Is there a gap in a qubit chain with the move 0001 ↔ 0100 ↔ 1000?

Each site of an infinite chain has the states |0⟩, |1⟩, and H = Σhᵢ, where hᵢ acts on 4 consecutive sites as P₁ + P₂, with orthogonal projectors on
P₁: |0001⟩ − 2|0100⟩ − |1000⟩
P₂: |1111⟩
Bound Δ, the infimum of the positive spectrum over all finite defects and domain walls between zero-energy states.

Lower bounds on the levels εₘ are rounded down.

The moves conserve the count N(1). Up to period 3, the repeating patterns on which no term acts are 0, 01 and 011.

On 5 sites, h₁+h₂ splits the strings on which it acts into connected classes:
00001 00010 00100 01000 10000: [[1,0,−2,−1,0], [0,1,0,−2,−1], [−2,0,4,2,0], [−1,−2,2,5,2], [0,−1,0,2,1]]/6, eigenvalues 0 (×3), 2/3, 4/3
00011 01001 10001 10100 11000: [[1,−2,−1,0,0], [−2,4,2,0,0], [−1,2,2,−2,−1], [0,0,−2,4,2], [0,0,−1,2,1]]/6, eigenvalues 0 (×3), 5/6, 7/6
01111 (and 1 more with this spectrum): 1
11111: 2

On 7 sites, h₁+h₂+h₃+h₄ has these classes:
0000001 0000010 0000100 0001000 0010000 0100000 1000000: [[1,0,−2,−1,0,0,0], [0,1,0,−2,−1,0,0], [−2,0,5,2,−2,−1,0], [−1,−2,2,6,2,−2,−1], [0,−1,−2,2,5,2,0], [0,0,−1,−2,2,5,2], [0,0,0,−1,0,2,1]]/6, characteristic polynomial x³(6x − 5)(3x − 4)(6x² − 11x + 2), eigenvalues 0 (×3), (11 − √73)/12, 5/6, 4/3, (11 + √73)/12
the 21 strings connected to 0000011: eigenvalues 0 (×9), 0.0702, 0.324, 0.359, 0.605, …
the 25 strings connected to 0000111: eigenvalues 0 (×13), 0.477, 0.567, 0.669, 0.772, …
the 9 strings connected to 0001111: characteristic polynomial x³(36x³ − 102x² + 89x − 24)(36x³ − 114x² + 113x − 34), eigenvalues 0 (×3), 0.541, 0.568, 0.860, 1.14, …
0011110 (and 9 more with this spectrum): 1
0011111 (and 4 more with this spectrum): 2
0111111 (and 1 more with this spectrum): 3
1111111: 4

Lower bounds. Let εₘ be the least nonzero level of m consecutive terms with open ends. Terms more than 3 apart commute, so their products are ≥ 0, and ‖h‖ ≤ 1. Squaring the block and adding its translates, as Knabe did, then gives Δ ≥ (mεₘ − 3²)/(m − 3), which no length below makes positive. A semidefinite program also looks for a γ for which H² − γH splits into positive m-term pieces and positive distant products, so Δ ≥ γ.
m | largest matrix | εₘ ≥ | in the class of | unknowns in the program | γ | seconds
4 | 25 | 0.0702 | 0000011 | 41 | fails (≈ −0.81) | 0.04
5 | 53 | 0.0487 | 00000011 | 205 | fails (≈ −0.67) | 0.08
6 | 108 | 0.0201 | 000000111 | – | not run | 0.04
7 | 205 | 0.00546 | 0000000111 | – | not run | 0.09

Upper bounds. H maps a finite defect in such patterns only to other shapes and positions of it, and any positive level among these is at least Δ (z is the Bloch phase per step, tried at ±1). A search of hundreds of defects for low levels gave this example:
- …000 1 000… only hops, in steps of 1. On it 6H = 6 + 2z + 2z⁻¹ − 2z² − 2z⁻² − z³ − z⁻³. Its rank is 0 at z = −1 but 1 at z = 1. So a band rises continuously from zero, as about 0.17 times the squared change in wave number.

Hence Δ = 0, and no block of any length could give a positive bound.